A donor off centre in a square quantum well in a magnetic field

An electron between hard walls at z = 0 and 1 has H = ½(p + A)² − 1/r, with r measured from z = 0.375 on the axis, and A = 2.5(−y, x), in effective atomic units. In the continuum, enclose E, the lowest level with L_z = −1, measured from ½π² + 2.5.

Bounds are rounded outwards (lower ones down, upper ones up), with the costs Δ rounded down, and θ and the lowest K up. Percentages come from the printed bounds, and the one after “at most” is rounded up.

With ρ the distance in the plane, 1/r ≤ 1/ρ, and dropping the diamagnetic term gives the two-dimensional level n = 3/2, E ≥ −2/9 − 5, the last term being B(L_z − 1)/2.

Subband n is sin(nπz). The next six subbands, 2, 3, 4, 5, 6 and 7, cost 3, 8, 15, 24, 35 and 48 times ½π² more than the lowest, or at least Δ = 14.8, 39.4, 74, 118, 172 and 236. Hydrogen's ground state and the diamagnetic inequality give ⟨1/r⟩ ≤ √(2⟨K⟩) for the whole kinetic energy K. The ratio of that bound to K's excess over the threshold falls as K grows. So in the higher subbands it is greatest at their lowest K, about 22.3, where it's √44.6/14.8 ≤ θ = 0.46. So 0.54Δ is left after the attraction. Let V(ρ) be the elements of 1/r from the lowest subband, with V₁ the diagonal one. Keeping that subband alone, the planar well of depth V₁ bounds E from above. Completing a square with each higher subband's remaining cost gives the deeper well W = V₁ + ΣV²/(0.54Δ), which bounds it from below. The table shows three of the V. Its W sums five, unrounded, and charges the rest of the variance to the sixth Δ.
ρ | 1/ρ | V₁ | V to 2 | V to 3 | V to 4 | variance of 1/r | W | 3.16/ρ − 4.67 + 3.125ρ²
0.04 | 25.0 | 8.71 | 3.7 | −2.3 | −3.5 | 42 | 11.1 | 74.3
0.06 | 16.7 | 7.38 | 2.8 | −1.8 | −2.4 | 20 | 8.69 | 48.0
0.1 | 10.0 | 5.77 | 1.8 | −1.2 | −1.2 | 6.3 | 6.27 | 27.0
0.2 | 5.00 | 3.80 | 0.73 | −0.51 | −0.31 | 0.89 | 3.88 | 11.3
0.3 | 3.33 | 2.83 | 0.36 | −0.27 | −0.098 | 0.21 | 2.85 | 6.14
0.5 | 2.00 | 1.85 | 0.12 | −0.095 | −0.013 | 0.024 | 1.86 | 2.43
0.8 | 1.25 | 1.21 | 0.037 | −0.030 | −4.0e-4 | 0.0022 | 1.21 | 1.28
1 | 1.00 | 0.978 | 0.020 | −0.016 | 3.6e-4 | 6.7e-4 | 0.978 | 1.62
2 | 0.500 | 0.497 | 0.0027 | −0.0023 | 1.7e-4 | 1.3e-5 | 0.497 | 9.41
The last column is proved to exceed W, so E ≥ −5 + 4.67 − 3.16²/(2·1.5²) ≥ −2.55. The mean squared separation along z is 1·(19/192 − 0.5/π²) ≈ 0.048298, so far out V₁ ≈ 1/ρ − 0.0241/ρ³.

Fine staircases put V₁'s level between −1.35999 and −1.35941, so E ≤ −1.35941. All the V² add up to the variance of 1/r in the lowest subband, so W's sum can stop after a few terms, with the remainder charged to the next Δ:
terms | next Δ | lower | gap/binding | seconds
0 | 14.8 | −1.36537 | 0.44% | 0.4
1 | 39.4 | −1.36389 | 0.33% | 0.4
2 | 74 | −1.36375 | 0.32% | 0.4
3 | 118 | −1.36374 | 0.32% | 0.4
5 | 236 | −1.36373 | 0.32% | 0.4
So one subband misses at most 0.32% of the binding energy, which is taken at the upper bound. The staircases' own error is 13% of the last gap.

The one-subband state has ⟨ρ⟩ ≈ 0.787 and ⟨V₁⟩ ≈ 1.41, and ⟨V²⟩/Δ is 0.024/14.8 ≈ 0.0016 for 2, 0.012/39.4 ≈ 3.0e-4 for 3, 0.0050/74 ≈ 6.8e-5 for 4, 2.0e-4/118 ≈ 1.7e-6 for 5 and 5.0e-4/172 ≈ 2.9e-6 for 6 (uncertified).

Moving the donor (at the centre only odd n couple):
its z | θ | lower | upper | gap/binding
0.5 | 0.25 | −1.38692 | −1.38531 | 0.12%
0.375 | 0.46 | −1.36373 | −1.35941 | 0.32%
0.25 | 0.46 | −1.29730 | −1.29017 | 0.55%
0.125 | 0.46 | −1.20368 | −1.19699 | 0.56%
0 | 0.46 | −1.10338 | −1.09839 | 0.45%
−0.25 | 0.46 | −0.92319 | −0.92046 | 0.30%